Intensity-dependent Rabi model: which of two sectors lies lower

A doublet (σz = ±1, σ₊ = σ₋† = |↑⟩⟨↓|) couples to an untruncated oscillator a. In units of a's quantum,
H = a†a + 0.1σz + 0.1(a√(a†a) + √(a†a)a†)(σ₊ + σ₋).
E₁ is the lowest energy among the states that H connects to |0,↓⟩ (no quanta), and E₂ the same for |0,↑⟩. Enclose E₂ − E₁.

Bounds are rounded outwards (lower ones down, upper ones up), and pivots are rounded down. Gaps come from the printed numbers.

First sector. a√(a†a)σ₊ annihilates |0,↓⟩, and √(a†a)a†σ₊ and √(a†a)a†σ₋ alternately generate |0,↓⟩, |1,↑⟩, |2,↓⟩, |3,↑⟩, |4,↓⟩, …. In this chain d(n) = ⟨n|H|n⟩ and β(n) = ⟨n−1|H|n⟩², counting sites from 0.
|2j,↓⟩: d(2j) = 2j − 0.1, β(2j) = 0.01(2j)².
|2j+1,↑⟩: d(2j+1) = (2j+1) + 0.1 = 2j + 1.1, β(2j+1) = 0.01(2j+1)².
Thus d = −0.1, 1.1, 1.9, 3.1, 3.9, 5.1, 5.9, 7.1, … and β = 0, 0.01, 0.04, 0.09, 0.16, 0.25, 0.36, 0.49, ….

Second sector. a√(a†a)σ₋ annihilates |0,↑⟩, and √(a†a)a†σ₋ and √(a†a)a†σ₊ alternately generate |0,↑⟩, |1,↓⟩, |2,↑⟩, |3,↓⟩, |4,↑⟩, ….
|2j,↑⟩: d(2j) = 2j + 0.1, β(2j) = 0.01(2j)².
|2j+1,↓⟩: d(2j+1) = (2j+1) − 0.1 = 2j + 0.9, β(2j+1) = 0.01(2j+1)².
Thus d = 0.1, 0.9, 2.1, 2.9, 4.1, 4.9, 6.1, 6.9, … and β = 0, 0.01, 0.04, 0.09, 0.16, 0.25, 0.36, 0.49, ….

In the first sector, ψ = (10, −1) has Σψ² = 101 and Σdψ² = −10 + 1.1 = −8.9, and the links subtract 2(10√0.01) ≥ 2, so ⟨H⟩ ≤ (−8.9 − 2)/101 ≤ −0.107. For any weight q > 0, a link can lower the energy by at most qψ(n)² + (β/q)ψ(n−1)², by a completed square. So H ≥ diag R, with R(n) = d(n) − q(n) − β(n+1)/q(n+1) and q(0) = 0. In the second sector, q(2j) = 0.8(2j) and q(2j+1) = 0.8(2j+1) give
R(2j) = 2j + 0.1 − 0.8(2j) − 0.0125(2j+1) = 0.375j + 0.0875,
R(2j+1) = 2j + 0.9 − 0.8(2j+1) − 0.0125(2j+2) = 0.375j + 0.075.
Beyond site 3, R(n) ≥ R(5) = 0.825 ≥ x = 0.086, so there the pivots of H − x, eliminated inwards by p(n) = d(n) − x − β(n+1)/p(n+1), are at least q(n). From q(4) = 3.2, rounding down:
p(3): 2.814 − 0.16/3.2 → 2.764
p(2): 2.014 − 0.09/2.764 → 1.981
p(1): 0.814 − 0.04/1.981 → 0.793
p(0): 0.014 − 0.01/0.793 → 0.001
All are positive, so E₂ ≥ 0.086 > −0.107 ≥ E₁.

Conversely, for E₂, ψ = (10, −1) has Σψ² = 101 and Σdψ² = 10 + 0.9 = 10.9, and the links subtract 2(10√0.01) ≥ 2, so ⟨H⟩ ≤ (10.9 − 2)/101 ≤ 0.089. For E₁, q(2j) = 0.8(2j) and q(2j+1) = 0.8(2j+1) give
R(2j) = 2j − 0.1 − 0.8(2j) − 0.0125(2j+1) = 0.375j − 0.1125,
R(2j+1) = 2j + 1.1 − 0.8(2j+1) − 0.0125(2j+2) = 0.375j + 0.275.
Beyond site 3, R(n) ≥ R(4) = 0.6375 ≥ x = −0.11, and from q(4) = 3.2:
p(3): 3.21 − 0.16/3.2 → 3.16
p(2): 2.01 − 0.09/3.16 → 1.981
p(1): 1.21 − 0.04/1.981 → 1.189
p(0): 0.01 − 0.01/1.189 → 0.001
Hence 0.193 ≤ E₂ − E₁ ≤ 0.089 + 0.11 = 0.199.

With more digits, and the two gaps' sum relative to the splitting of about 0.196:
last site kept | E₁ | E₂ | both gaps/splitting | decided | time
1 | [−0.10845, −0.10827] | [0.08730, 0.08769] | 0.0029 | yes | 8 ms
2 | [−0.1084167, −0.1084139] | [0.0873796, 0.0873856] | 4.5e-5 | yes | 7 ms
3 | [−0.108415999, −0.108415966] | [0.087380397, 0.087380491] | 6.5e-7 | yes | 8 ms
So 0.19579636 ≤ E₂ − E₁ ≤ 0.19579649 from the last row, against 0.2 without the coupling. The last row's upper states have ⟨a†a⟩ ≈ 0.00718 and ⟨σz⟩ ≈ −0.986, against ⟨a†a⟩ ≈ 0.0160 and ⟨σz⟩ ≈ 0.969 (uncertified).

With the couplings scaled by λ:
λ | E₂ − E₁
0.25 | [0.199, 0.200]
0.5 | [0.198, 0.199]
0.75 | [0.197, 0.198]
1 | [0.195, 0.196]
1.25 | [0.193, 0.194]
1.5 | [0.190, 0.191]
2 | [0.182, 0.183]